Is Seidl's plan optimal for four electrons with a softened Coulomb repulsion?

On a continuous line, the unit cells from x = 0 to 7 have constant densities ρ = A 0.15, B 0.45, C 0.95, D 0.95, E 0.9, F 0.45, G 0.15. Pairs at distance d repel with w = 1/√(d² + 4). V is the least mean repulsion of any plan, a joint distribution of the 4 positions with density ρ.

Bounds on V are rounded outwards (lower ones down, upper ones up), and percentages come from the printed numbers. Numbers after “at least” are rounded down, and those after “within” up, as is the constant κ.

With ∫xρ = 13.95 and ∫x²ρ ≈ 57.133, the mean d² of a pair is at most (2/3)(57.133 − 194.603/4) ≈ 5.655, which would need a fixed centre of mass. As w is falling and convex in d², V ≥ 1.930.

The running totals of ρ are 0.15, 0.6, 1.55, 2.5, 3.4, 3.85, 4. Seidl's plan puts particles where they reach t, t + 1, t + 2 and t + 3, for t uniform in (0, 1), moving linearly through
t | positions | repulsion, at the unrounded positions
0 | 0, 2.42, 3.47, 4.56 | 1.993
0.15 | 1, 2.58, 3.63, 4.72 | 2.154
0.4 | 1.56, 2.84, 3.89, 5 | 2.216
0.5 | 1.78, 2.95, 4, 5.22 | 2.216
0.55 | 1.89, 3, 4.06, 5.33 | 2.216
0.6 | 2, 3.05, 4.11, 5.44 | 2.216
0.85 | 2.26, 3.32, 4.39, 6 | 2.150
1 | 2.42, 3.47, 4.56, 7 | 1.988
Integrating over t gives V ≤ 2.155470. The plan would be optimal if w were convex in d, but w is concave below d ≈ 1.41. The tangent at d = 2.55 stays under w down to 0, and using it on that stretch makes w convex and gives V ≥ 2.098735. The two differ because neighbours come within 1.06.

A plan on cell centres becomes a continuous one, with the same distances, when all particles slide together across their cells. This one gives V ≤ 2.173:
probability | cells | d | repulsion, rounded
0.05 | ACDE | 2, 3, 4, 1, 2, 1 | 0.3536 + 0.2774 + 0.2236 + 0.4472 + 0.3536 + 0.4472 = 2.1026
0.1 | ACEE | 2, 4, 4, 2, 2, 0 | 0.3536 + 0.2236 + 0.2236 + 0.3536 + 0.3536 + 0.5000 = 2.0080
0.45 | BDDF | 2, 2, 4, 0, 2, 2 | 0.3536 + 0.3536 + 0.2236 + 0.5000 + 0.3536 + 0.3536 = 2.1380
0.25 | CCEE | 0, 2, 2, 2, 2, 0 | 0.5000 + 0.3536 + 0.3536 + 0.3536 + 0.3536 + 0.5000 = 2.4144
0.15 | CCEG | 0, 2, 4, 2, 4, 2 | 0.5000 + 0.3536 + 0.2236 + 0.3536 + 0.2236 + 0.3536 = 2.0080

For a lower bound, take any plan and round each coordinate up or down at random, independently and without bias, to a mesh of spacing h. That adds a variance of h²/6 on average, so if w″ ≤ κ the repulsion rises by at most κh²/6 for each pair, or κh² in all. Here w″ peaks at d² = 6, and κ = 0.0253 suffices. Whatever the plan, each cell's weight goes equally to its ends, giving node occupations m. So for any potential u on the nodes, the rounded plan costs at least the mesh bound, Σmu + min(repulsion − Σu), minimized over all their configurations. For h = 1, with an optimal u rounded:
x = 0, 1, 2, 3, 4, 5, 6, 7: m = 0.075, 0.3, 0.7, 0.95, 0.925, 0.675, 0.3, 0.075; u = 0.013, 0.181, 0.404, 0.521, 0.509, 0.391, 0.168, 0
Rounded down, Σmu is 1.6181 and the minimum is 0.5004, with particles at 1, 3, 4 and 5.

Finer meshes, with upper bounds from sliding plans across cells of side h (the best of which stands for V in gap/V), give
h | nodes | mesh bound | κh², rounded up | V ≥ | V ≤ | gap/V | time
1 | 8 | 2.118 | 0.026 | 2.092 | 2.173 | 3.8% | 0.01 s
1/2 | 15 | 2.1418 | 0.0064 | 2.1354 | 2.1535 | 0.84% | 0.02 s
1/4 | 29 | 2.1458 | 0.0016 | 2.1442 | 2.1489 | 0.22% | 0.06 s
1/8 | 57 | 2.14687 | 0.00040 | 2.14647 | 2.14766 | 0.055% | 0.3 s
1/16 | 113 | 2.147170 | 0.000099 | 2.147071 | 2.147352 | 0.013% | 7 s

In the finest mesh plan, particles can coincide, and the centre of mass has variance 0.096, against 0.21 in Seidl's. A particle's mean distance to its nearest neighbour, by its cell, is (uncertified)
cell | A | B | C | D | E | F | G
Seidl's plan | 2.00 | 1.32 | 1.05 | 1.05 | 1.08 | 1.36 | 2.03
mesh plan | 2.28 | 1.66 | 0.62 | 0.65 | 0.68 | 1.69 | 2.30

The best of these bounds are 2.147071 ≤ V ≤ 2.147352, so Seidl's plan is too high by at least 0.37%. Changing the range in w = 1/√(d² + s), and taking the better of the mesh h = 1/8 and the bounds from Seidl's plan:
s | V ≥ | V ≤ | Seidl's plan | which is
0.25 | 3.4099 | 3.4100 | 3.4100 | optimal, as the tangent at d = 0.64 leaves w unchanged at all its distances
1 | 2.9450 | 2.9479 | 2.9479 | within 0.099%, but not proved optimal
9 | 1.64268 | 1.64320 | 1.65322 | too high by at least 0.60%
36 | 0.93586 | 0.93598 | 0.94007 | too high by at least 0.43%